Levels of a potential that changes its power in two dimensions, bounded by its classical partition function

In the continuum in two dimensions, H = −∇² + V(r) (ħ = 1, mass ½), with V(r) = 0.5r²/√(1 + r²). Bound the lowest level E for |m| = 0, 1, 2, 4, 5, 7 and 9, from integrals of the Boltzmann factor e^(−tV). Errors, in brackets, are relative to the kinetic energy.

Bounds are rounded outwards (lower ones down, upper ones up). Errors come from the printed numbers, unless stated otherwise.

Dividing out r^|m| makes each of these levels a ground state in D = 2 + 2|m| dimensions. There the classical partition function is Z = cJ/t^(D/2), with J = ∫r^(D−1) e^(−tV) dr and c = 2^(1−D)/Γ(D/2). Golden–Thompson gives e^(−tE) ≤ Z for every t (Symanzik's bound). One can instead bound the kinetic energy by the density's entropy (log-Sobolev), and then use Gibbs' variational principle. That raises the bound to E ≥ (D ln(e/2) − ln Z)/t, which is exact for an oscillator. For comparison, Hardy's inequality gives E ≥ min[V + 0.25(D − 2)²/r²]. From above, ψ = e^(−tV/2) has the energy ⟨V⟩ + 0.25t²⟨V′²⟩, where V′ = 0.5r(2 + r²)/(1 + r²)^(3/2). Integrals are enclosed in interval arithmetic, and errors are measured from the middle of a validated node count's interval.

For m = 0, D = 2, c = 1/2 and 0.9728 < E < 0.9729, with a kinetic energy near 0.377.
- Symanzik, at t = 3.4: J ≈ 0.5277 and ln Z ≈ −2.556, so E ≥ 0.751 (59%).
- Log-Sobolev, at t = 2.7: J ≈ 0.75675, so tE is at least about 0.6137 + 1.9651, and E ≥ 0.955 (4.7%). Numerically, Gibbs' step causes 81% of the unrounded error.
- The trial state, at t = 2.6: ⟨V⟩ ≈ 0.6220 and ⟨V′²⟩ ≈ 0.246680, so E ≤ 1.039 (18%).

The log-Sobolev bound in the other sectors:
|m| | c | t | J | ln Z | lower
1 | 1/8 | 3.2 | 1.2554 | −4.1783 | 1.689 (3.6%)
2 | 1/64 | 3.7 | 4.0351 | −6.6889 | 2.305 (2.7%)
4 | 1/12288 | 4.3 | 219.74 | −11.3170 | 3.345 (1.7%)
5 | 1/245760 | 4.6 | 2298.9 | −13.8283 | 3.806 (1.4%)
7 | 1/165150720 | 5.1 | 506040 | −18.8219 | 4.653 (1.0%)
9 | 1/190253629440 | 5.5 | 2.4196×10⁸ | −23.7148 | 5.427 (0.83%)

The other two lower bounds, the trial state's upper bound, and the true level with its uncertified kinetic energy:
|m| | Hardy | Symanzik | trial state | E between | ⟨T⟩
1 | 1.067 (103%) | 1.346 (59%) | 1.798 (14%) | 1.7116 and 1.7117 | 0.624
2 | 1.800 (64%) | 1.851 (58%) | 2.412 (10%) | 2.3270 and 2.3271 | 0.822
4 | 2.94 (37%) | 2.70 (57%) | 3.435 (6.1%) | 3.3642 and 3.3643 | 1.16
5 | 3.42 (31%) | 3.08 (57%) | 3.890 (5.0%) | 3.8241 and 3.8242 | 1.31
7 | 4.31 (23%) | 3.77 (57%) | 4.727 (3.7%) | 4.6690 and 4.6691 | 1.58
9 | 5.11 (18%) | 4.40 (57%) | 5.495 (2.9%) | 5.4423 and 5.4424 | 1.84

Hardy beats Symanzik for |m| = 4, 5, 7 and 9, but never beats log-Sobolev here.